The monomer–dimer gas on the triangular lattice with third neighbours

The infinite triangular lattice with third neighbours has a site at each integer (r₁,r₂). Sites that differ by (1,0), (0,1) or (1,−1) share a bond of type 1, and those that differ by (2,0), (0,2) or (2,−2) share a bond of type 2. Dimers cover bonds, no two sharing a site, with activity 2z on type 1 and z on type 2, where z = 1/4. Bound the pressure p = lim (ln Z)/N per site.

Bounds are rounded outwards (lower ones down, upper ones up), and the gaps between them come from the printed numbers.

By Heilmann–Lieb the matching polynomial's roots are real, with squares x ≤ 4×17 = 68, as a path continues along bonds of total weight at most 17. So p is the mean of g(x) = ½ ln(1 + (1/4)x), whose derivatives alternate in sign. By Godsil, ⟨xᵏ⟩ counts closed walks of length 2k on the tree of self-avoiding paths, each outward step weighted by its activity over z.

From any site, the paths of 1, 2, … steps weigh 18, 294, 4626, 70914, and the closed walks of 2, 4, … steps 18, 18² + 6×2×16 + 6×17 = 618, 18³ + 2×18×294 + 6×2×16² + 6×17² + 4626 = 25848, then 1190682 and 58061508.
With seven rings of 3 bonds per cell, of total weight 30, the mean first departs from that on the tree of all non-reversing paths at k = 3: 26028 − 6×30 = 25848.

For k = 0, 1, …, the moments mₖ = ⟨xᵏ⟩ begin 1, 18, 618, 25848, 1190682, 58061508, 2938940256, 152717536248. The means of (68 − x)xᵏ begin 50, 606, 16176, 566982, 22904868, 1009242288.

A Gauss, Radau or Lobatto rule replaces the spectrum by a few weighted nodes with the same moments up to order K, fixing none, one or both ends of x's range as nodes. The others are the roots of a polynomial that is orthogonal under the weight which vanishes at those ends. The rule integrates a Hermite interpolant of g, whose remainder has one sign, so rules with a node at 0 give lower bounds and the others upper bounds.
K = 1: Lobatto gives (25/34) g(0) + (9/34) g(68), so p ≥ 0.382.
   Gauss gives g(18), so p ≤ 0.853.
K = 2: Radau gives (49/103) g(0) + (54/103) g(103/3), so p ≥ 0.592.
   Radau gives 0.8948 g(303/25) + (147/1397) g(68) ≈ 0.624 + 0.152, so p ≤ 0.776.
K = 3: Lobatto gives 0.4014 g(0) + 0.5496 g(2696/101) + 0.04896 g(68) ≈ 0 + 0.5600 + 0.0708, so p ≥ 0.630.
   Gauss, from the roots of 49x² − 2454x + 13890, gives 0.6899 g(6.505) + 0.3101 g(43.58) ≈ 0.333 + 0.384, so p ≤ 0.717.
K = 4: Radau, from the roots of 2315x² − 151617x + 1881177, gives 0.3098 g(0) + 0.4879 g(16.63) + 0.2023 g(48.86) ≈ 0 + 0.400 + 0.261, so p ≥ 0.661.
   Radau, from the roots of 36797x² − 1545537x + 6827343, gives 0.6175 g(5.017) + 0.3582 g(36.99) + 0.02432 g(68) ≈ 0.251 + 0.417 + 0.035, so p ≤ 0.703.
K = 5: Lobatto, from the roots of x² − 57.475x + 598.58, gives 0.2770 g(0) + 0.4635 g(13.66) + 0.2472 g(43.81) + 0.01234 g(68) ≈ 0 + 0.3442 + 0.3066 + 0.0178, so p ≥ 0.668.
   Gauss, from the roots of 582741x³ − 47018164x² + 916886517x − 2509421322, gives 0.5053 g(3.260) + 0.3523 g(25.38) + 0.1424 g(52.04) ≈ 0.151 + 0.351 + 0.188, so p ≤ 0.690.

Gaps are relative to the last row's midpoint, p ≈ 0.680.
K | p ≥ | p ≤ | gap/p
6 | 0.675 | 0.687 | 1.8%
7 | 0.6772 | 0.6831 | 0.87%
These rules and 7 exact moments took 0.8 s. The Mayer series begins 9/4 − 309/32 + 1077/16 − 595341/1024 ≈ −521.5, with growing terms. Over a range of z, K = 7 gives:
z | p ≥ | p ≤
1/16 | 0.31679 | 0.31691
1/8 | 0.4783 | 0.4795
1/4 | 0.6772 | 0.6831
1/2 | 0.905 | 0.926
1 | 1.153 | 1.202
5/2 | 1.498 | 1.607

The covered share of the sites is ρ = ⟨zx/(1 + zx)⟩. Its derivatives in x alternate too, and the rules without the top node are Padé approximants. These are the first few.
ρ ≤ 18z/(1 + 18z) ≤ 0.8182
ρ ≥ 54z/(3 + 103z) ≥ 0.4695
ρ ≤ (882z + 13890z²)/(49 + 2454z + 13890z²) ≤ 0.7113
ρ ≥ (41670z + 1298436z²)/(2315 + 151617z + 1881177z²) ≥ 0.5803
K = 7 gives 0.620 ≤ ρ ≤ 0.645. The Bethe approximation, which ignores rings, gives p ≈ 0.6817, and that is not excluded by the bounds.